6 bosons with Coulomb and linear forces in 2D

In the 2D continuum (ħ = 1), 6 bosons have H = Σ pᵢ²/2 + Σ (−1/rᵢⱼ + rᵢⱼ/10), with 15 pairs. Bound the lowest energy E at zero total momentum.

Final and intermediate bounds are rounded outwards (lower ones down, upper ones up), with their coefficients rounded in the safe direction. Gaps come from the printed numbers.

1. Hall and Post's identity. At zero total momentum Σ pᵢ² = Σ (pᵢ − pⱼ)²/6, so H is 1/3 of a sum over pairs of h = −∇² − 3/r + 0.3r.

2. A Coulomb envelope. Positive powers of r are convex in 1/r, so they lie above their tangents, and −∇² − g/r ≥ −g²/(2ℓ + 1)² at angular momentum ℓ.
Touching at r = 0.2, h ≥ −∇² + 0.12 − 3.012/r ≥ 0.12 − 3.012²/1 ≥ −8.953.
So E ≥ 5(−8.953) ≥ −44.77.

3. Local energies. If φu > 0 and Q = r(h − ε)(φu)/φ ≥ 0, then h ≥ ε at that angular momentum, by Barta's inequality. The polynomial u is the series solution of Q = 0, cut off and rounded down.
ε = −8.923, φ = exp(−3.2r): Q = −ru″ − (1 − 6.4r)u′ + (0.2 − 1.317r + 0.3r²)u.
Then u = 1 + 0.2r gives Q ≥ 0.003r + 0.0366r² + 0.06r³ ≥ 0.
Hence E ≥ 5(−8.923) ≥ −44.62.

4. A trial state. With all 6 in exp(−r²/2), the relative motion has the oscillator energy 5, half of it kinetic, and Σ⟨1/rᵢⱼ⟩ = 15·√(π/2) ≥ 18.799 and Σ⟨rᵢⱼ⟩ = 15·√(π/2) ≤ 18.800.

5. The upper bound. Stretching that state by t gives ⟨H⟩ ≤ 5/(2t²) − 18.799/t + 1.88t. At t = 0.26, E ≤ −34.83.

Result: −44.62 ≤ E ≤ −34.83. Relative to the trial state's kinetic energy, (5/2)/0.26² ≈ 37.0, the gaps are 26.9% (Coulomb envelope) and 26.5% (last polynomial). The pair's numerical solution, which guided each ε, would give −44.50 (uncertified).

Second case. 6 bosons have H = Σ pᵢ²/2 + Σ (−1/rᵢⱼ + rᵢⱼ/4), with 15 pairs.

1. Hall and Post's identity. At zero total momentum Σ pᵢ² = Σ (pᵢ − pⱼ)²/6, so H is 1/3 of a sum over pairs of h = −∇² − 3/r + 3r/4.

2. A Coulomb envelope.
Touching at r = 0.2, h ≥ −∇² + 0.3 − 3.03/r ≥ 0.3 − 3.03²/1 ≥ −8.881.
So E ≥ 5(−8.881) ≥ −44.41.

3. Local energies.
ε = −8.79, φ = exp(−3.4r): Q = −ru″ − (1 − 6.8r)u′ + (0.4 − 2.77r + 0.75r²)u.
Then u = 1 + 0.4r gives Q ≥ 0.11r − 0.358r² + 0.3r³ ≥ 0, as 0.358² ≤ 4·0.11·0.3.
Hence E ≥ 5(−8.79) = −43.95.

4. A trial state. As in the last case.

5. The upper bound. Stretching that state by t gives ⟨H⟩ ≤ 5/(2t²) − 18.799/t + 4.7t. At t = 0.26, E ≤ −34.09.

Result: −43.95 ≤ E ≤ −34.09. Relative to the trial state's kinetic energy, (5/2)/0.26² ≈ 37.0, the gaps are 27.9% (Coulomb envelope) and 26.6% (last polynomial). The pair's numerical solution would give −43.76 (uncertified).

Third case. 6 bosons have H = Σ pᵢ²/2 + Σ (−1/rᵢⱼ + rᵢⱼ), with 15 pairs.

1. Hall and Post's identity. At zero total momentum Σ pᵢ² = Σ (pᵢ − pⱼ)²/6, so H is 1/3 of a sum over pairs of h = −∇² − 3/r + 3r.

2. A Coulomb envelope.
Touching at r = 0.2, h ≥ −∇² + 1.2 − 3.12/r ≥ 1.2 − 3.12²/1 ≥ −8.535.
So E ≥ 5(−8.535) ≥ −42.68.

3. Local energies.
ε = −8.13, φ = exp(−3.7r): Q = −ru″ − (1 − 7.4r)u′ + (0.7 − 5.56r + 3r²)u.
Then u = 1 + 0.7r gives Q ≥ 0.11r − 0.892r² + 2.1r³ ≥ 0, as 0.892² ≤ 4·0.11·2.1.
ε = −8.058, φ = exp(−4.2r): Q = −ru″ − (1 − 8.4r)u′ + (1.2 − 9.582r + 3r²)u.
Then u = 1 + 1.2r + 0.484r² gives Q ≥ 0.002r + 0.2136r² − 1.038r³ + 1.452r⁴ ≥ 0, as 1.038² ≤ 4·0.2136·1.452.
The first polynomial gives E ≥ 5(−8.13) = −40.65, and the last E ≥ 5(−8.058) = −40.29.

4. A trial state. As in the last case.

5. The upper bound. Stretching that state by t gives ⟨H⟩ ≤ 5/(2t²) − 18.799/t + 18.8t. At t = 0.25, E ≤ −30.49.

Result: −40.29 ≤ E ≤ −30.49. Relative to the trial state's kinetic energy, (5/2)/0.25² = 40.0, the gaps are 30.5% (Coulomb envelope), 25.4% (first polynomial) and 24.5% (last polynomial). The pair's numerical solution would give −40.18 (uncertified).